Is there a gap in a qubit chain with the moves 001 ↔ 010 and 011 ↔ 101?

Each site of an infinite chain has the states |0⟩, |1⟩, and H = Σhᵢ, where hᵢ acts on 3 consecutive sites as P₁ + P₂ + 2P₃, with orthogonal projectors on
P₁: 2|001⟩ − |010⟩
P₂: 2|011⟩ − |101⟩
P₃: the span of |100⟩, |110⟩, |111⟩
Bound Δ, the infimum of the positive spectrum over all finite defects and domain walls between zero-energy states.

All bounds are rounded outwards (lower ones down, upper ones up). The percentage width comes from the printed bounds, as does the percentage after “at least”, which is rounded down.

The moves conserve the count N(1). Up to period 3, the repeating pattern on which no term acts is 0.

Upper bounds. H maps a finite defect in such patterns only to other shapes and positions of it, and any positive level among these is at least Δ (z is the Bloch phase per step, tried at ±1). A search of hundreds of defects for low levels gave this example:
- …000 1 000… only hops, in steps of 1. On it 5H = 15 − 2z − 2z⁻¹. At z = 1 this is 11/5.

On 4 sites, h₁+h₂ splits the strings on which it acts into connected classes:
0001 0010 0100: [[4,−2,0], [−2,5,−2], [0,−2,11]]/5, characteristic polynomial 25x³ − 100x² + 111x − 32, eigenvalues 0.451, 1.22, 2.33
0011 0101: [[8,−4], [−4,2]]/5, eigenvalues 0, 2
0110 1001 1010: [[14,0,−2], [0,14,−2], [−2,−2,2]]/5, characteristic polynomial (5x − 14)(5x² − 16x + 4), eigenvalues (8 − 2√11)/5, 14/5, (8 + 2√11)/5
0111 1011 1101: [[14,−2,0], [−2,5,−2], [0,−2,11]]/5, characteristic polynomial 25x³ − 150x² + 271x − 134, eigenvalues 0.805, 2.30, 2.90
1000: 2
1100 (and 2 more with this spectrum): 4

On 5 sites, h₁+h₂+h₃ has these lowest classes:
00001 00010 00100 01000: [[4,−2,0,0], [−2,5,−2,0], [0,−2,15,−2], [0,0,−2,11]]/5, characteristic polynomial 25x⁴ − 175x³ + 407x² − 361x + 96, eigenvalues 0.462, 1.25, 2.06, 3.23
00011 00101 00110 01001 01010: [[8,−4,0,0,0], [−4,6,0,−2,0], [0,0,18,0,−4], [0,−2,0,15,−2], [0,0,−4,−2,3]]/5, characteristic polynomial 625x⁵ − 6250x⁴ + 22025x³ − 32100x² + 17316x − 2944, eigenvalues 0.332, 0.547, 2.16, 3.15, …
00111 01011 01101 10011 10101: [[18,−4,0,0,0], [−4,6,−2,0,0], [0,−2,15,0,−2], [0,0,0,18,−4], [0,0,−2,−4,3]]/5, characteristic polynomial 625x⁵ − 7500x⁴ + 32525x³ − 60150x² + 42396x − 8616, eigenvalues 0.338, 0.897, 3.09, 3.81, …
01100 10001 10010 10100: [[24,0,0,−2], [0,14,−2,0], [0,−2,15,−2], [−2,0,−2,12]]/5, characteristic polynomial 125x⁴ − 1625x³ + 7650x² − 15500x + 11432, eigenvalues 2.10, 2.62, 3.41, 4.87
01110 10110 11001 11010: [[24,−2,0,0], [−2,15,0,−2], [0,0,24,−2], [0,−2,−2,12]]/5, characteristic polynomial (5x² − 35x + 52)(5x² − 40x + 76), eigenvalues (35 − √185)/10, (20 − 2√5)/5, (35 + √185)/10, (20 + 2√5)/5
10000: 2

A short certificate, checked exactly, is M = 0.83{h₁,h₂} + 0.12{h₂,h₃} + 0.05{h₃,h₄} + 0.55{h₁,h₃} + 0.45{h₂,h₄} + {h₁,h₄} + ΣᵢΣ_P aᵢ(P) g(P) Pᵢ ≥ 0, where h = Σg(P) P:
projector | g | a₁, a₂, a₃, a₄ | g − Σa
P₁ | 1 | 0.12, 0.13, 0.05, 0.01 | 0.69
P₂ | 1 | −0.4, −1.8, 1.4, 1.11 | 0.69
P₃ | 2 | 0.01, 0.8, 0.45, 0.05 | 0.69
The anticommutators have total weight 1 at each distance up to 3, as in H², and farther terms commute and have products ≥ 0. So the translates of M add up to at most H² − 0.69H, and Δ ≥ 0.69.

Lower bounds. Let εₘ be the least nonzero level of m consecutive terms with open ends. Terms more than 2 apart commute, so their products are ≥ 0, and ‖h‖ ≤ 2. Squaring the block and adding its translates, as Knabe did, then gives Δ ≥ (mεₘ − 2² × 2)/(m − 2), which no length below makes positive. More flexibly, a semidefinite program makes Σᵢⱼhᵢhⱼ/(m − |i − j|) − γΣhᵢ/m + Y⊗1 − 1⊗Y ≥ 0 on the block, where Y acts on the excited states of m − 1 terms, within each class of strings that they connect. Over all translates Y cancels and only distant products are missing, so H² ≥ γH and Δ ≥ γ.
m | largest matrix | εₘ ≥ | in the class of | unknowns in Y | γ | seconds
3 | 5 | 0.3322 | 00011 | 23 | fails (≈ −0.064) | 0.02
4 | 9 | 0.3968 | 000111 | 75 | 0.927 | 0.07
5 | 14 | 0.4619 | 0000001 | 231 | 1.21 | 0.1
6 | 28 | 0.4619 | 00000001 | 763 | 1.47 | 0.4
7 | 48 | 0.4619 | 000000001 | 2577 | 1.76 | 5
8 | 90 | 0.4619 | 0000000001 | – | not run | 0.1
9 | 165 | 0.4619 | 00000000001 | – | not run | 0.2

What mattered at m = 6. Each version of that inequality is limited by a worst block state (uncertified), whose products at distance 0, 1, … add up to about the best γ, in units of its energy. With Y = 0 it has ≈0, ≈0, ≈0, 1, 60, 39% of its energy on successive terms, whereas Y forces equal shares.
version | % of its energy in the leading parts of h | products by distance | γ
Y = 0 | P₁: 96, P₃: 4 | 1.043, −0.771, 0.093, ≈0, ≈0, ≈0 | 0.365
no products beyond distance 2 | P₃: 50, P₁: 25, P₂: 25 | 1.507, −0.523, −1.046 | none
full | P₃: 36, P₂: 32, P₁: 32 | 1.357, −0.346, −0.939, 0.904, 0.248, 0.254 | 1.47

So 1.76 ≤ Δ ≤ 11/5, a width of 20% of the upper bound. The level ε₉ ≤ 0.4620, with ≈0, ≈0, ≈0, ≈0, ≈0, ≈0, 2, 60, 38% of its energy on successive terms, lies at least 73% below Δ: the ends put it inside the bulk gap.